An electron around a charged core in a spherical shell: local-energy bounds

In effective atomic units, H = −½∇² + 1/r acts in the 3D continuum region 0.5 < r < 1, with ψ = 0 on both walls. Bound E, the lowest level with ℓ = 1, from both sides. Levels are counted within that sector.

Bounds, including intermediate ones, are rounded outwards (lower ones down, upper ones up). Gaps and shortfalls come from the printed numbers.

Since 1/r ≥ 1, and the lowest level without it is at least 21.59, E ≥ 22.59.

Put r = 0.5 + ½x and write the radial function as f(x)/r. On 0 < x < 1,
  Hf = [−(2 + 4x + 2x²)f″ + (6 + 2x)f]/(1 + 2x + x²).
The boundary conditions are f(0) = 0 and f(1) = 0. If f > 0 inside, E lies between the extremes of the local energy e = Hf/f (Barta). For e to stay finite, f needs f″(0) = 0 and f″(1) = 0.

Degree 4 allows:
  f = x(1 − x)(1 + x − x²) = x − 2x³ + x⁴,
  f′ = 1 − 6x² + 4x³,
  f″ = −12x + 12x²,
  (1 + 2x + x²)·Hf = 30x + 26x² − 36x³ − 22x⁴ + 2x⁵,
  e = (30 + 56x + 20x² − 2x³)/(1 + 3x + 2x² − x³ − x⁴).
Expand both polynomials in x^j(1 − x)^(4 − j):
j | numerator | denominator | ratio
0 | 30 | 1 | 30.00
1 | 176 | 7 | 25.14
2 | 368 | 17 | 21.65
3 | 326 | 16 | 20.38
4 | 104 | 4 | 26.00
The denominators are positive, so f has no other zero and e is a weighted mean of the ratios. Rows 3 and 0, rounded outwards, prove 20.37 ≤ E ≤ 30.00.

Degree 8 does better:
  f = x(1 − x)(22 + 22x − 9x² − 18x³ + x⁴ + 7x⁵ − 2x⁶) = 22x − 31x³ − 9x⁴ + 19x⁵ + 6x⁶ − 9x⁷ + 2x⁸,
  f′ = 22 − 93x² − 36x³ + 95x⁴ + 36x⁵ − 63x⁶ + 16x⁷,
  f″ = −186x − 108x² + 380x³ + 180x⁴ − 378x⁵ + 112x⁶,
  (1 + 2x + x²)·Hf = 504x + 1004x² − 142x³ − 1780x⁴ − 628x⁵ + 1002x⁶ + 266x⁷ − 230x⁸ + 4x⁹,
  e = (504 + 1508x + 1366x² − 414x³ − 1042x⁴ − 40x⁵ + 226x⁶ − 4x⁷)/(22 + 66x + 57x² − 14x³ − 44x⁴ − 9x⁵ + 13x⁶ + 3x⁷ − 2x⁸).
Expand both polynomials in x^j(1 − x)^(8 − j):
j | numerator | denominator | ratio
0 | 504 | 22 | 22.909
1 | 5540 | 242 | 22.893
2 | 26034 | 1135 | 22.937
3 | 67674 | 2946 | 22.971
4 | 105438 | 4591 | 22.966
5 | 99976 | 4357 | 22.946
6 | 55984 | 2439 | 22.954
7 | 16874 | 736 | 22.927
8 | 2104 | 92 | 22.870
Rows 8 and 3, rounded outwards, prove 22.869 ≤ E ≤ 22.972.

The next level in the sector is Δ ≈ 59.3 higher. Polynomials fitted to flatten e about a numerical solution's energy, checked exactly, give:
degree | lower | upper | gap/Δ | seconds
6 | 22.79 | 23.11 | 0.0054 | 0.008
8 | 22.9420 | 22.9502 | 1.4e-4 | 0.01
10 | 22.946028 | 22.946044 | 2.7e-7 | 0.01

At E ≈ 22.946 the eigenfunction's series begins x − 1.41x³ − 0.417x⁴ + 0.948x⁵, and f/22 begins x − 1.41x³ − 0.409x⁴ + 0.864x⁵. The printed f of degree 8 has ⟨r⟩ ≈ 0.7519, against 0.7519 for the eigenfunction (both uncertified). Its bounds are 0.0017 Δ apart, while its mean energy is only 1.3e-8 Δ above E (from unrounded values). The comparison bound falls short of the best upper bound by 0.0060 Δ (potential's minimum).

Local-energy bounds on the lowest level at four values of ℓ:
ℓ | lower | upper
0 | 21.092 | 21.093
1 | 22.946 | 22.947
2 | 26.632 | 26.633
3 | 32.110 | 32.111
So E lies above the lowest level of ℓ = 0, and below every level of ℓ = 2 and 3.